Spectral gap of wires joined as a wheel with four spokes

The wires are AB, AC, AD, BE, DE of length 1; AE, BC, CD of length 4. The Hamiltonian is −d²/dx², with ψ continuous and outgoing slopes that add up to zero at each vertex, so λ₁ = 0. Bound the gap λ₂. Which wire's length matters most?

Bounds are rounded outwards (lower ones down, upper ones up). Percentages and ratios come from the printed bounds.

No single cut disconnects the graph, so rearrangement compares it with a ring of the same length 17: λ₂ ≥ 4π²/289 ≥ 0.136.

From above, take ψ linear on each wire, with A = −1, B = −4, C = 12, D = −4, E = −10.

wire | ℓ | ∫ψ′² | ∫ψ | ∫ψ²
AB | 1 | 9 | −5/2 | 7
AC | 1 | 169 | 11/2 | 133/3
AD | 1 | 9 | −5/2 | 7
AE | 4 | 81/4 | −22 | 148
BC | 4 | 64 | 16 | 448/3
BE | 1 | 36 | −7 | 52
CD | 4 | 64 | 16 | 448/3
DE | 1 | 36 | −7 | 52
all | 17 | 1629/4 | −7/2 | 609

With its mean removed, λ₂ ≤ (1629/4)/(609 − (−7/2)²/17) = 27693/41363 ≤ 0.6696.

On all such functions, ∫ψ′² − 0.66∫ψ² has the diagonal (1.71, 0.93, −0.48, 0.93, 0.93) and the off-diagonals −1.11 for ℓ = 1 and −0.69 for ℓ = 4. Of its pivots 1.71, 0.209, −10.7, 1.40, 0.059, one is negative, so these functions' gap exceeds 0.66. The rest of a general ψ vanishes at the vertices, adds its energy without a cross term, and costs at least π²/16. By Cauchy–Schwarz, 1/λ₂ ≤ 1/0.66 + 16/π², so λ₂ ≥ 0.3188. Dividing the wires into equal elements, the same two arguments give:

length | nodes | lower | upper | width/upper | time
1 | 14 | 0.388 | 0.405 | 4.2% | 2 ms
1/2 | 31 | 0.3911 | 0.3951 | 1.0% | 2 ms
1/4 | 65 | 0.39166 | 0.39264 | 0.25% | 4 ms
1/8 | 133 | 0.39179 | 0.39204 | 0.064% | 10 ms

On a wire of length ℓ, a solution of energy k² is fixed by its end values, which allows an exact count. The number of levels below k² is Σ⌊kℓ/π⌋ plus the number of negative Gaussian pivots of the vertex matrix with diagonal Σ cot kℓ and off-diagonals −1/sin kℓ.

Here every kℓ is below π, so only the pivots count.

k | pivots, A to E | count
0.62596 | 2.80, 0.377, −22.0, 2.26, 0.00042 | 1
0.62597 | 2.80, 0.376, −22.0, 2.26, −1.1×10⁻⁵ | 2

The count alone gives 0.391825 ≤ λ₂ ≤ 0.391839, and its lower bound is 2.9 times the first one.

Shortening a wire cannot lower λ₂. Here each in turn loses a length of 1/2.

wire | trial ψ at its vertices | new λ₂ ≥ | new λ₂ ≤ | change of midpoint
BC | −4, 12 | 0.40693 | 0.40694 | +3.9%
CD | 12, −4 | 0.40693 | 0.40694 | +3.9%
AC | −1, 12 | 0.44557 | 0.44558 | +14%
AE | −1, −10 | 0.43183 | 0.43184 | +10%
BE | −4, −10 | 0.40846 | 0.40847 | +4.2%
DE | −4, −10 | 0.40846 | 0.40847 | +4.2%
AB | −1, −4 | 0.39258 | 0.39259 | +0.19%
AD | −1, −4 | 0.39258 | 0.39259 | +0.19%

Among these, the largest rise is 14%, for AC.